Where the heavier nuclei go in HeH₅⁶⁺ as a piece of the triangular lattice

Sites 1–6 are fixed in the xy plane at (0,1), (1,0), (1,2), (2,1), (3,2) and (5,2), with x in units of 0.35 and y in units of 0.35√3. Arrangement I has He on 1; II has He on 2; III has He on 3; IV has He on 4; V has He on 5; VI has He on 6. The other sites hold protons. An electron in ℝ³ has H = −½Δ − Σ Zᵢ/rᵢ in atomic units, Zᵢ being the 6 charges and rᵢ its distances to them. How do I, II, III, IV, V and VI rank by the ground energy E, and by E + U with the nuclear repulsion U?

Bounds are rounded outwards (lower ones down, upper ones up). Differences and the percentage come from the printed bounds.

First, each one's point group, its repulsion, and the upper bound from an atomic orbital exp(−Zᵢrᵢ) on the best site:
I (Cs): U = 11/0.7 + 4/√1.47 + 2/1.4 + 3/√3.43 is in [22.061849, 22.061850]. Site 1 feels the potential 3/0.7 + 1/1.21 + 1/1.85 ≈ 5.65, and gives E ≤ −7.00.
II (Cs): U = 10/0.7 + 4/√1.47 + 3/1.4 + 3/√3.43 is in [21.347563, 21.347564]. Site 2 feels the potential 2/0.7 + 1/1.21 + 1/1.4 + 1/1.85 ≈ 4.94, and gives E ≤ −6.48.
III (Cs): U = 11/0.7 + 4/√1.47 + 3/1.4 + 2/√3.43 is in [22.236185, 22.236186]. Site 3 feels the potential 3/0.7 + 1/1.21 + 1/1.4 ≈ 5.83, and gives E ≤ −7.16.
IV (Cs): U = 12/0.7 + 4/√1.47 + 2/1.4 + 2/√3.43 is in [22.950471, 22.950472]. Site 4 feels the potential 4/0.7 + 1/1.21 ≈ 6.54, and gives E ≤ −7.68.
V (Cs): U = 11/0.7 + 4/√1.47 + 3/1.4 + 2/√3.43 is in [22.236185, 22.236186]. Site 5 feels the potential 3/0.7 + 1/1.21 + 1/1.4 ≈ 5.83, and gives E ≤ −7.16.
VI (Cs): U = 9/0.7 + 4/√1.47 + 3/1.4 + 4/√3.43 is in [20.458941, 20.458942]. Site 6 feels the potential 1/0.7 + 1/1.21 + 1/1.4 + 2/1.85 ≈ 4.05, and gives E ≤ −5.80.

By Lieb's monotonicity theorem, E can't fall if none of the 15 distances shrinks. No matching of equal nuclei does that for any two of I, II, III, IV, V and VI.

Write E = −k²/2. Relative to −½Δ + k²/2, each k/rᵢ has the eigenvalue 1/n on the nth shell of Sturmians (hydrogen orbitals with exponent k) about its site. Raising these to 1/(N+1) past shell N can only strengthen the attraction, and dropping them only weaken it, so finite matrices enclose E (Birman–Schwinger). The table has these enclosures, and how many of the 15 pairs they order.
N | I | II | III | IV | V | VI | by E | by E+U | time
2 | [−8.48, −6.38] | [−8.19, −6.06] | [−8.51, −6.45] | [−8.72, −6.69] | [−8.40, −6.30] | [−7.70, −5.56] | 0 | 0 | 0.1 s
4 | [−7.98, −7.66] | [−7.66, −7.38] | [−8.06, −7.82] | [−8.32, −8.09] | [−7.96, −7.73] | [−7.19, −6.98] | 11 | 12 | 0.1 s
6 | [−7.922, −7.848] | [−7.614, −7.550] | [−8.021, −7.963] | [−8.282, −8.228] | [−7.914, −7.859] | [−7.152, −7.105] | 14 | 15 | 0.3 s
8 | [−7.910, −7.879] | [−7.603, −7.577] | [−8.011, −7.986] | [−8.273, −8.249] | [−7.904, −7.880] | [−7.144, −7.125] | 14 | 15 | 1.4 s
10 | [−7.905, −7.889] | [−7.599, −7.585] | [−8.007, −7.993] | [−8.269, −8.256] | [−7.901, −7.886] | [−7.1407, −7.1306] | 14 | 15 | 5.4 s

N = 10 leaves open I/V in E. The ground state is invariant under its point group, and the same shells give a floor ρ under the second invariant level. So an invariant Gaussian trial function with variance σ² has Temple's E ≥ ⟨H⟩ − σ²/(ρ − ⟨H⟩).
I: 492 functions (27 s) give E ≤ ⟨H⟩ ≤ −7.899145 and σ² ≤ 0.000253; with ρ = −5.43, E(I) ≥ −7.899145 − 0.000253/2.469145 ≥ −7.89925.
V: 492 functions (28 s) give E ≤ ⟨H⟩ ≤ −7.8951008 and σ² ≤ 0.000218; with ρ = −5.6, E(V) ≥ −7.8951008 − 0.000218/2.2951008 ≥ −7.895196.

With the best bounds above, the differences in E are III − IV in [0.249, 0.276], I − III in [0.093, 0.108], V − I in [0.00394, 0.00415], II − V in [0.296, 0.311] and VI − II in [0.444, 0.469]. So IV < III < I < V < II < VI. The widest enclosure is 1.3% of the least difference between IV and VI, 1.1153. Despite a smaller U, I binds the electron better than V. The single orbitals wrongly put V below I. The differences in E + U are II − VI in [0.420, 0.445], I − II in [0.400, 0.415], III − I in [0.066, 0.081], V − III in [0.097, 0.112] and IV − V in [0.340, 0.354]. So VI < II < I < III < V < IV.